Stability against breakup of an exciton on a neutral donor with hole mass 3 and electron mass 1

Four point charges move in continuous three-dimensional space, with H = Σ pᵢ²/2mᵢ + Σᵢ<ⱼ qᵢqⱼ/rᵢⱼ and ħ = 1. Particles 1 to 4 have charges +1, +1, −1, −1 and masses ∞, 3, 1, 1. E is the bottom of the spectrum, with identical particles symmetric in space. Labels such as 13 name groups of particles. Is there a bound state, and by how much?

All bounds are rounded outwards (lower ones down, upper ones up), with T and the required −V rounded up. Percentages come from the printed numbers and, except the first trial function's, are rounded down.

By the HVZ theorem the continuum starts at the lowest breakup into two fragments. A trial energy proves binding only against lower bounds on those. A fragment with no attraction counts as 0, and a pair with attraction −g/r and ν = 1/mᵢ + 1/mⱼ has −g²/(2ν). Triples are bounded below by a verified local energy (Barta) or by their pairs. Upper bounds come from Gaussians or from their own breakups. Rounded outwards:
13, 14: g = 1, ν = 1, energy −0.5
23, 24: g = 1, ν = 4/3, energy −0.375
123, 124: [−0.50494, −0.50285], at least 0.57% below its pair 13
134: [−0.53050, −0.52774], at least 5.5% below its pair 13
234: [−0.39500, −0.39213], at least 4.5% below its pair 23

The breakups, up to symmetry, are:
fragments | their charges | energy
13 + 24 | 0, 0 | −0.875
134 + 2 | −1, +1 | [−0.53050, −0.52774]
123 + 4 | +1, −1 | [−0.50494, −0.50285]
234 + 1 | −1, +1 | [−0.39500, −0.39213]
12 + 34 | +2, −2 | 0
The lowest is 13 + 24.

A first trial function is exp(−Σ aᵢⱼrᵢⱼ²), with a₁₃ = a₁₄ = 0.13, a₂₃ = a₂₄ = 0.065 and the rest zero. Its kinetic energy is (3/2)Σaν ≈ (3/2)(2 × 0.13 × 1 + 2 × 0.065 × 4/3) ≈ 0.650. Each ⟨1/r⟩ is √(8/(πΩ)), where Ω is the pair's resistance in a network of conductances aᵢⱼ: Ω₁₂ = 11.54, Ω₁₃ = Ω₁₄ = 6.410, Ω₂₃ = Ω₂₄ = 10.26, Ω₃₄ = 10.26. The potential energy is 0.4698 − 2 × 0.6303 − 2 × 0.4982 + 0.4982 ≈ −1.289. The total, about −0.639, is 27% short of −0.87500.

Sums of such Gaussians, symmetrized and with every aᵢⱼ locally optimized as a random search adds terms, under a growing cap on their widths, give in ball arithmetic the upper bounds U. Margins are relative, and rounded down.
Gaussians | U | margin below −0.87500 | seconds
1 | −0.756 | −13.6% | 0.02
3 | −0.869 | −0.686% | 0.06
8 | −0.919 | 5.02% | 0.2
20 | −0.93254 | 6.57% | 0.8
60 | −0.93520 | 6.88% | 2.8
200 | −0.93541 | 6.90% | 15

U first passes −0.87500 with eight Gaussians. The system is bound, by at least 0.0604. A separate comparison with the clamped-nuclei curve of H₂ gives E ≥ −1.0380, so the binding energy is at most 0.163.

In the last trial state (⟨1/r⟩ is rounded so as to raise the energy, and ⟨r⟩ is uncertified):
pairs | qᵢqⱼ | ⟨1/r⟩ | ⟨r⟩ | ⟨r⟩ of the pair alone
12 | +1 | 0.47134 | 2.54 | –
13, 14 | −1 | 0.77464 | 2.02 | 1.50
23, 24 | −1 | 0.61442 | 2.40 | 2.00
34 | +1 | 0.43597 | 2.98 | –
Its potential energy is thus V ≤ −1.8708, and its kinetic energy is found to be T ≤ 0.35990/m₂ + 0.40773/m₃ + 0.40773/m₄. For other masses the same state, best dilated, gives E ≤ −V²/(4T). That proves binding if it's below each breakup whose fragments don't have opposite charges, since a 1/r tail binds any that do. For example:
change | T | E ≤ | those breakups ≥ | verdict
m₂ × 0.5 | 1.0554 | −0.8290 | −0.8000 (13 + 24) | bound
m₂ × 0.9 | 0.94876 | −0.9222 | −0.8649 (13 + 24) | bound
m₂ × 1.1 | 0.92453 | −0.9463 | −0.8838 (13 + 24) | bound
m₂ × 2 | 0.87545 | −0.9994 | −0.9286 (13 + 24) | bound
m₃ × 0.5 | 1.3432 | −0.6514 | −0.7143 (14 + 23) | undecided
m₃ × 0.9 | 0.98073 | −0.8921 | −0.8462 (14 + 23) | bound
m₃ × 1.1 | 0.89837 | −0.9739 | −0.9250 (13 + 24) | bound
m₃ × 2 | 0.73157 | −1.1960 | −1.3750 (13 + 24) | undecided
m₃ and m₄ × 0.5 | 1.7509 | −0.4997 | −0.4643 (13 + 24) | bound
m₃ and m₄ × 0.9 | 1.0261 | −0.8527 | −0.7962 (13 + 24) | bound
m₃ and m₄ × 1.1 | 0.86130 | −1.0158 | −0.9525 (13 + 24) | bound
m₃ and m₄ × 2 | 0.52770 | −1.6580 | −1.6000 (13 + 24) | bound
At the original masses it's enough that −V ≥ 1.8095 > √(4 × 0.93543 × 0.87500). The repulsions add up to at most 0.9074 and can only raise thresholds, so they could all be 6.7% stronger.

Suppose that only one level of the trial state's symmetry lay below ρ = −0.87500, which isn't proved. With the state's variance of 0.0155 and ρ − U ≥ 0.0604, Temple's inequality would give E ≥ −0.9354167 − 0.0155/0.0604 ≥ −1.193, no better than −1.0380. A further calculation, which weights the residual by the inverse kinetic energy (Lehmann and Goerisch), would give −0.935670. Without the hypothesis, this shows only that some level lies between that value and ρ.